Rydberg blockade on a 10-site fragment of the face-centred cubic lattice, at detuning Δ = 6

Among 10 atoms, the blockaded pairs are the path 1–2–…–5, the path 6–7–…–10, 1–6, 1–7, 2–6, 2–7, 2–8, 3–8, 3–9, 4–9, 4–10, 5–9, 5–10. No such pair may be doubly excited. In units of half the Rabi frequency, H = −Σ σˣᵢ − Δk on the allowed configurations, where k counts excited atoms and Δ = 6. Bound the lowest energy E₀.

Bounds, including those on Hψ/ψ, ⟨k⟩ and the cliques' levels, are rounded outwards (lower ones down, upper ones up). Widths come from the printed bounds.

Keeping the blockade only inside the cliques {1,2,6,7}, {3,8}, {4,5,9,10} enlarges the space, which can only lower the energy. Each clique is then a superatom whose drive grows as √size, with lowest level −(6 + √(36 + 4×4))/2 > −6.606 and −(6 + √(36 + 4×2))/2 > −6.317, so E₀ ≥ −2×6.606 − 6.317 = −19.529.

Off-diagonal elements are ≤ 0, so E₀ ≥ min Hψ/ψ for any ψ > 0 (Barta). The N(k) configurations with k excitations leave at most F(k) atoms free to be excited. Take ψ = 1.95ᵏ. Then Hψ/ψ (last column) is lowest for an excited set that leaves the most free:
k | N | such a set | its free atoms | F | −k/1.95 − 6k − 1.95F ≥
0 | 1 | {} | {1…10} | 10 | −19.5
1 | 10 | {1} | {3,4,5,8,9,10} | 6 | −18.22
2 | 26 | {1,8} | {4,5,10} | 3 | −18.88
3 | 12 | {1,3,5} | {} | 0 | −19.54
So this ψ gives E₀ ≥ −19.54. From above, ψ = 4.2ᵏ weights the rows by N×17.64ᵏ ≈ 1, 176, 8090, 65,868. The unrounded weights give ⟨k⟩ ≥ 2.886, so E₀ ≤ −(6 + 2/4.2)⟨k⟩ ≤ −18.69.

Now let ψ be any function of k. Barta gives E₀ ≥ −19.4 if every ratio r(k) = ψ(k+1)/ψ(k) has F(k)r(k) ≤ 19.4 − 6k − k/r(k−1). Rounding each down:
  r(0) = 19.4/10 → 1.94
  r(1) = (19.4 − 6 − 1/1.94)/6 → 2.147
  r(2) = (19.4 − 12 − 2/2.147)/3 → 2.156
and finally 19.4 − 18 − 3/2.156 ≈ 0.0085 ≥ 0. This is a tridiagonal eigenproblem with squared off-diagonals (k+1)F(k) = 10, 12, 9. Rayleigh's upper bound replaces F(k) by its mean (k+1)N(k+1)/N(k), giving 10, 2²×26/10 ≈ 10.4, 3²×12/26 ≈ 4.15.

Or each excited atom brings its own factor:
atoms | neighbours | factor | true occupation ≈
1, 5, 6, 10 | 1: {2,6,7} | 2.15 | 0.42
3, 8 | 3: {2,4,8,9} | 2.9 | 0.48
4, 7 | 4: {3,5,9,10} | 2.15 | 0.10
2, 9 | 2: {1,3,6,7,8} | 0.27 | 0.0001
Of the 49 configurations, none is worse than the first of these three:
  {2,9} excited, none free: −12 − 2/0.27 ≥ −19.408
  {3,5,7} excited, none free: −18 − 1/2.9 − 2/2.15 ≥ −19.276
  {1,3,5} excited, none free: −18 − 2/2.15 − 1/2.9 ≥ −19.276
So E₀ ≥ −19.408, against −19.54 with one factor.

Barta's and Rayleigh's bounds, each optimized separately, with parameters counted after symmetry and widths relative to the 1.0613 that driving provably gains below −18:
  ψ(k), from the two tridiagonal eigenvalues (3 parameters): [−19.3930, −18.7094], 64%
  a factor per excited atom (4 parameters): [−19.2734, −19.0316], 23%
  × a function of k (6 parameters): [−19.2479, −19.0320], 20%
  × a factor per free atom (9 parameters): [−19.0624, −19.0605], 0.18%
  × second-neighbour pair factors (11 parameters): [−19.0622, −19.0605], 0.16%
  eigenvector (all 49 configurations): [−19.0614, −19.0613]

Eigenvectors also give E₀ ≥ −18.3526 at Δ = 5.75 and −19.773 at 6.25. By concavity in Δ, the ground state's ⟨k⟩ lies between 4(19.0613 − 18.3526) = 2.8348 and 4(19.773 − 19.0613) = 2.8468. So a measurement finds one of the 12 maximum independent sets with probability ≥ ⟨k⟩ − 2 ≥ 0.8348 (numerically 0.85).